Stacking of close-packed layers, with V₂, V₃, V₄ and V₆

An infinite stack of close-packed layers has each layer in position A, B or C, unlike the one below. Let δₖ be 1 if layers i − k and i have the same position, and 0 otherwise. The energy is the sum over i of w = V₂δ₂ + V₃δ₃ + V₄δ₄ + V₆δ₆. Bound the least energy per layer, E₀, over all sequences, for (V₂, V₃, V₄, V₆) = (−1, −1, −1, 1), (6, −4, 1, 5) and (2, 5, 3, −3).

Call a layer h if its two neighbours have the same position, and c otherwise. Then δ₂ = 1 after h, δ₃ = 1 after cc, δ₄ = 1 after chc, hch or hhh and δ₆ = 1 after ccccc, cchcc, chcch, chchh, chhhc, hcchc, hchch, hchhh, hhchc, hhhch or hhhhh. A sequence is a walk v → v′ on 16 states, the last four symbols, and w(x) is the cost of appending x. For any function u, u(v′) − u(v) telescopes, so E₀ ≥ min [w + u(v′) − u(v)] over all steps. Any cycle's mean cost is an upper bound, and the best u reaches the minimum mean cycle.

For (−1, −1, −1, 1), no step is cheaper than appending h to cchc, so E₀ ≥ −1 − 1 = −2.

v | w(c) | w(h)
cccc | 0 | −1
ccch | −1 | −1
cchc | 0 | −2
cchh | 0 | −2
chcc | −1 | 0
chch | −1 | 0
chhc | −1 | −2
chhh | 1 | −2
hccc | −1 | −1
hcch | 0 | −1
hchc | −1 | −1
hchh | 0 | −1
hhcc | −1 | −1
hhch | 0 | −1
hhhc | −1 | −1
hhhh | 0 | −1

Write the state as abde, with c = +1 and h = −1. A linear program finds the best polynomial u of each degree.
Karp's algorithm finds the cycle (ccchch) = 18R, which gives E₀ ≤ −7/6. Gaps are relative to the full range of the energy per layer, from the minimum to the maximum mean cycle, 7/6.
Degree 1, 4 coefficients: u = (−a − b)/4 gives E₀ ≥ −3/2, a gap of 29%.
Degree 2, 10 coefficients: u = (3ad + 3be + de − 3a − 3b − 2e)/16 gives E₀ ≥ −5/4, a gap of 7.1%.
Degree 3, 14 coefficients: u = (6ad + 4ae + 7be + 4de + 2abd − 10a − 12b − 5d − 10e − ab − 2abe − ade)/48 gives E₀ ≥ −7/6. Then no excess Δ = w + u(v′) − u(v) + 7/6 is negative:

v | u | Δ(c) | Δ(h)
cccc | −3/8 | 7/6 | 1/12
ccch | −11/24 | 0 | 1/6
cchc | −5/8 | 5/3 | 0
cchh | −11/24 | 17/12 | 0
chcc | −1/8 | 0 | 1
chch | 5/24 | 0 | 17/12
chhc | −5/24 | 1/4 | 0
chhh | 3/8 | 11/6 | 0
hccc | −7/24 | 1/12 | 0
hcch | −7/24 | 5/6 | 0
hchc | 1/24 | 0 | 1/3
hchh | 11/24 | 1/2 | 1/12
hhcc | −1/8 | 0 | 0
hhch | 5/8 | 7/12 | 0
hhhc | 1/24 | 0 | 3/4
hhhh | 29/24 | 0 | 1/6

Δ vanishes along chch → hchc → chcc → hccc → ccch → cchc → chch, which repeats (ccchch), the polytype 18R with layers ABCABACABCACBCABCB, so E₀ = (2V₂ + 2V₃ + 3V₄)/6 = −7/6. The only other such cycle, (cchhhh) = 18R, shares no state with it, so there is no residual entropy. Now vary V₄ alone. As E₀ is concave, certificates at the crossings and limits (not shown) prove the whole table.

a ground state | E₀ | range
(h) = 2H | V₄ | V₄ ≤ −4/3
(ccchch) = 18R | (3V₄ − 4)/6 | −4/3 ≤ V₄ ≤ −1
(cchhhh) = 18R | (2V₄ − 5)/6 | −1 ≤ V₄ ≤ −1/2
(cccchhhh) = 24R | (2V₄ − 7)/8 | −1/2 ≤ V₄ ≤ 1/6
(cccchh) = 18R | −5/6 | V₄ ≥ 1/6

For (6, −4, 1, 5), no step is cheaper than appending c to chcc, so E₀ ≥ −4.

v | w(c) | w(h)
cccc | 1 | 6
ccch | 1 | 6
cchc | 1 | 7
cchh | 0 | 7
chcc | −4 | 11
chch | 1 | 11
chhc | −4 | 7
chhh | 5 | 7
hccc | −4 | 6
hcch | 6 | 6
hchc | −4 | 12
hchh | 0 | 12
hhcc | −4 | 6
hhch | 6 | 6
hhhc | −4 | 12
hhhh | 0 | 12

Karp's algorithm finds the cycle (cccch) = 10H, which gives E₀ ≤ 0. Gaps are relative to the full range, 12.
Degree 1, 4 coefficients: u = (5a + 10b + 10d + 9e)/3 gives E₀ ≥ −2/3, a gap of 5.6%.
Degree 2, 10 coefficients: u = (5a + 9b + 11d + 11e + 4ab − ad + 3bd + de)/4 gives E₀ ≥ 0. Then no excess Δ = w + u(v′) − u(v) is negative:

v | u | Δ(c) | Δ(h)
cccc | 43/4 | 1 | 0
ccch | 19/4 | 0 | 0
cchc | 15/4 | 0 | 0
cchh | −5/4 | 0 | 2
chcc | 11/4 | 0 | 9
chch | −13/4 | 3 | 8
chhc | −5/4 | 0 | 5
chhh | −25/4 | 9 | 6
hccc | 27/4 | 0 | 4
hcch | 3/4 | 9 | 4
hchc | −5/4 | 0 | 10
hchh | −25/4 | 5 | 12
hhcc | 11/4 | 0 | 4
hhch | −13/4 | 8 | 3
hhhc | −9/4 | 1 | 11
hhhh | −29/4 | 5 | 12

Δ vanishes along ccch → cchc → chcc → hccc → cccc → ccch, which repeats (cccch), the polytype 10H with layers ABCABCBACB, so E₀ = (V₂ + 3V₃ + V₄ + V₆)/5 = 0. Other cycles, such as (cccchh) = 18R, have no excess either. In all, 9 steps on 8 states lie on such cycles. The largest eigenvalue of their adjacency matrix is the root 1.1347 of x⁶ − x − 1, whose logarithm, 0.126, is the residual entropy per layer. Now vary V₃ alone.

a ground state | E₀ | range
(c) = 3C | 5 + V₃ | V₃ ≤ −13/2
(cccch) = 10H | (12 + 3V₃)/5 | −13/2 ≤ V₃ ≤ −4
(cccchh) = 18R | (4 + V₃)/2 | −4 ≤ V₃ ≤ 2
(cccchch) = 7H | (15 + 3V₃)/7 | 2 ≤ V₃ ≤ 15/4
(ccchch) = 18R | (15 + 2V₃)/6 | 15/4 ≤ V₃ ≤ 11/2
(chh) = 9R | 13/3 | V₃ ≥ 11/2

For (2, 5, 3, −3), no step is cheaper than appending c to chhh, so E₀ ≥ −3.

v | w(c) | w(h)
cccc | 2 | 2
ccch | 3 | 2
cchc | 2 | 5
cchh | 0 | 5
chcc | 5 | −1
chch | 3 | −1
chhc | 5 | 5
chhh | −3 | 5
hccc | 5 | 2
hcch | 0 | 2
hchc | 5 | 2
hchh | 0 | 2
hhcc | 5 | 2
hhch | 0 | 2
hhhc | 5 | 2
hhhh | 0 | 2

Karp's algorithm finds the cycle (cch) = 6H, which gives E₀ ≤ 1/3. Gaps are relative to the full range, 11/3.
Degree 1, 4 coefficients: u = (−5a − 4b − 4d)/4 gives E₀ ≥ −1/2, a gap of 23%.
Degree 2, 10 coefficients: u = (5ad + 5ae − 8a − 8b − 13d − 3e − 10de)/12 gives E₀ ≥ 1/3. Then no excess Δ = w + u(v′) − u(v) − 1/3 is negative:

v | u | Δ(c) | Δ(h)
cccc | −8/3 | 5/3 | 3
ccch | −4/3 | 13/3 | 4/3
cchc | 1/3 | 0 | 13/3
cchh | −5/3 | 3 | 6
chcc | −4/3 | 3 | 0
chch | 0 | 13/3 | 0
chhc | 5/3 | 4/3 | 13/3
chhh | −1/3 | 0 | 23/3
hccc | −3 | 5 | 10/3
hcch | 0 | 0 | 0
hchc | 5/3 | 5/3 | 0
hchh | 4/3 | 0 | 0
hhcc | −5/3 | 10/3 | 10/3
hhch | 4/3 | 0 | 5/3
hhhc | 3 | 0 | 0
hhhh | 8/3 | 0 | 5/3

Δ vanishes along hcch → cchc → chcc → hcch, which repeats (cch), the polytype 6H with layers ABCACB, so E₀ = (V₂ + V₃ + V₄ + 3V₆)/3 = 1/3. The only other such cycle, (chchhh) = 6H, shares no state with it, so there is no residual entropy. Now vary V₄ alone.

a ground state | E₀ | range
(h) = 2H | V₄ − 1 | V₄ ≤ −2
(chchhh) = 6H | (2V₄ − 5)/3 | −2 ≤ V₄ ≤ 3
(cch) = 6H | (V₄ − 2)/3 | 3 ≤ V₄ ≤ 8
(c) = 3C | 2 | V₄ ≥ 8